Weighted Anderson clusters for a spin-(½, 1, ½, ½) Heisenberg strip with four sites and two squares per cell

Each cell n ∈ ℤ has spins aₙ, bₙ, cₙ and dₙ of lengths ½, 1, ½ and ½ (ħ = 1), and

H = Σₙ [aₙ·bₙ + aₙ·cₙ + dₙ·aₙ₊₁ + aₙ·aₙ₊₁ + 1.5 (bₙ·bₙ₊₁ + cₙ·dₙ)].

Bound the ground-state energy per cell, e, by sharing each coupling among its copies in a finite cluster, equally and then optimally.

Gaps and percentage ranges come from the printed, rounded bounds, and the ranges are rounded outwards (lower ends down, upper ends up).

If the translates of K add up to H, then e is at least K's lowest level. All bounds are verified and rounded outwards. On the consecutive sites a₁, b₁, c₁, d₁, a₂, b₂ (written a₁…b₂), equal shares give

K = (1/2) (a₁·b₁ + a₂·b₂) + a₁·c₁ + d₁·a₂ + a₁·a₂ + (3/2) (b₁·b₂ + c₁·d₁).

The sectors of K begin at −5.457 for total spin 0 (6 multiplets), −4.448 for 1 (13), −2.673 for 2 (11), −0.232 for 3 (5) and 3.125 for 4 (1). So e ≥ −5.457.

On a₁…a₃, equal shares give

K = (1/2) (a₁·b₁ + a₂·b₂ + a₁·c₁ + a₂·c₂ + d₁·a₂ + d₂·a₃ + a₁·a₂ + a₂·a₃) + (3/2) b₁·b₂ + (3/4) (c₁·d₁ + c₂·d₂).

The lowest sectors of K begin at −5.1734 for total spin ½ (62 multiplets), −4.488 for 3/2 (83), −3.525 for 5/2 (62) and −2.178 for 7/2 (29). So e ≥ −5.174.

The lowest multiplet has ⟨a₁·b₁⟩ = −0.453 and ⟨a₂·b₂⟩ = −0.408; ⟨a₁·c₁⟩ = −0.33 and ⟨a₂·c₂⟩ = −0.26; ⟨d₁·a₂⟩ = −0.28 and ⟨d₂·a₃⟩ = −0.38; ⟨a₁·a₂⟩ = −0.40 and ⟨a₂·a₃⟩ = −0.34; ⟨c₁·d₁⟩ = −0.618 and ⟨c₂·d₂⟩ = −0.591. To first order, moving part of a positive coupling to a copy with a higher mean raises the level. Optimizing and rounding gives

K = 0.3 a₁·b₁ + 0.7 a₂·b₂ + 0.2 a₁·c₁ + 0.8 a₂·c₂ + 0.8 d₁·a₂ + 0.2 d₂·a₃ + 0.4 a₁·a₂ + 0.6 a₂·a₃ + 1.5 b₁·b₂ + 0.7 c₁·d₁ + 0.8 c₂·d₂.

The lowest sectors of K begin at −5.141 for total spin ½, −4.630 for 3/2, −3.826 for 5/2 and −2.471 for 7/2. So e ≥ −5.141.

Matrix-product states of bond dimension χ give e ≤ −3.740 (χ = 2), −4.180 (χ = 4), −4.282 (χ = 8), −4.320 (χ = 16), −4.331 (χ = 32) and −4.332 (χ = 48). For 11 of the 19 clusters tried, picked by their results, the table has the lower bound with equal shares, that level's total spin, and the bound with optimized shares. A gap is the distance to −4.332 as a fraction of |e| ≈ 4.332.

cluster | spins | states | equal shares | total spin | gap | optimized | gap | time
a₁…b₂ | 6 | 144 | −5.457 | 0 | 26% | −5.457 | 26% | 0.01 s
a₁…c₂ | 7 | 288 | −5.341 | ½ | 23% | −5.335 | 23% | 0.02 s
a₁…d₂ | 8 | 576 | −5.412 | 0 | 25% | −5.334 | 23% | 0.04 s
b₁…b₃ | 9 | 1728 | −4.749 | 1 | 9.6% | −4.655 | 7.5% | 0.07 s
c₁…d₃ | 10 | 2304 | −5.313 | 0 | 23% | −5.290 | 22% | 0.08 s
d₁…a₄ | 10 | 2304 | −5.223 | 0 | 21% | −5.140 | 19% | 0.1 s
a₁…b₃ | 10 | 3456 | −4.684 | ½ | 8.1% | −4.568 | 5.4% | 0.2 s
b₁…c₃ | 10 | 3456 | −4.682 | 3/2 | 8.1% | −4.640 | 7.1% | 0.1 s
a₁…c₃ | 11 | 6912 | −4.666 | 1 | 7.7% | −4.563 | 5.3% | 0.5 s
a₁…d₃ | 12 | 13824 | −4.676 | ½ | 7.9% | −4.560 | 5.3% | 1 s
c₁…b₄ | 12 | 13824 | −4.676 | ½ | 7.9% | −4.560 | 5.3% | 1 s

So −4.560 ≤ e ≤ −4.332. The lower bound comes from the row c₁…b₄, whose shares are listed below. Optimized, b₁…b₃ already beats the −4.666 of eleven spins with equal shares. The cluster c₁…d₃, which cuts a₁·c₁, a₁·a₂, b₁·b₂ on the left and d₃·a₄, a₃·a₄, b₃·b₄ on the right, leaves an optimized gap of 0.958, which is 4.1 times the 0.236 of a₁…b₃, which cuts d₀·a₁, a₀·a₁, b₀·b₁ on the left and a₃·c₃, a₃·a₄, b₃·b₄ on the right. On b₁…b₃ optimizing gains 0.094. With the rest kept equal, reweighting aₙ·bₙ and dₙ·aₙ₊₁ alone recovers 99% of the unrounded gain; bₙ·bₙ₊₁ and cₙ·dₙ alone, 49% (separate gains need not add up).

On c₁…b₄, the rounded shares below, listed from left to right, prove e ≥ −4.560. At the optimum, some state of the lowest level gives all copies of a term one mean. The means are uncertified.

term | copies' means at equal shares | new shares | common mean at the optimum | trial state
aₙ·bₙ | −0.65, −0.43, −0.69 | 0.04, 1.02, −0.06 | −0.589 | −0.580
aₙ·cₙ | −0.33, −0.31 | 0.2, 0.8 | −0.253 | −0.245
dₙ·aₙ₊₁ | −0.14, −0.26, −0.30 | 0.14, 0.8, 0.06 | −0.250 | −0.245
aₙ·aₙ₊₁ | −0.35, −0.37 | 0.56, 0.44 | −0.353 | −0.313
bₙ·bₙ₊₁ | −1.47, −1.47 | 0.76, 0.74 | −1.429 | −1.318
cₙ·dₙ | −0.72, −0.61, −0.61 | 0.08, 0.78, 0.64 | −0.646 | −0.649

The classical energy is −3.125, so fluctuations deepen it by 38.6 to 46.0%. Linear spin-wave theory gives −4.1562, above [−4.560, −4.332].

With coupling J on bₙ·bₙ₊₁ and cₙ·dₙ, the cluster a₁…a₃ has these rounded best shares. The upper bounds use χ ≤ 16.

J | equal-share bound | shares of aₙ·bₙ | aₙ·cₙ | dₙ·aₙ₊₁ | aₙ·aₙ₊₁ | cₙ·dₙ | e ≥ | e ≤
0.375 | −2.574 | 0, 1 | 0, 1 | 1, 0 | 0.5, 0.5 | 0.25, 0.125 | −2.451 | −2.240
0.75 | −3.380 | 0.2, 0.8 | 0.1, 0.9 | 0.9, 0.1 | 0.4, 0.6 | 0.4, 0.35 | −3.294 | −2.895
2.25 | −7.093 | 0.35, 0.65 | 0.25, 0.75 | 0.7, 0.3 | 0.45, 0.55 | 1.1, 1.15 | −7.078 | −5.816
3 | −9.069 | 0.4, 0.6 | 0.3, 0.7 | 0.65, 0.35 | 0.45, 0.55 | 1.5, 1.5 | −9.062 | −7.349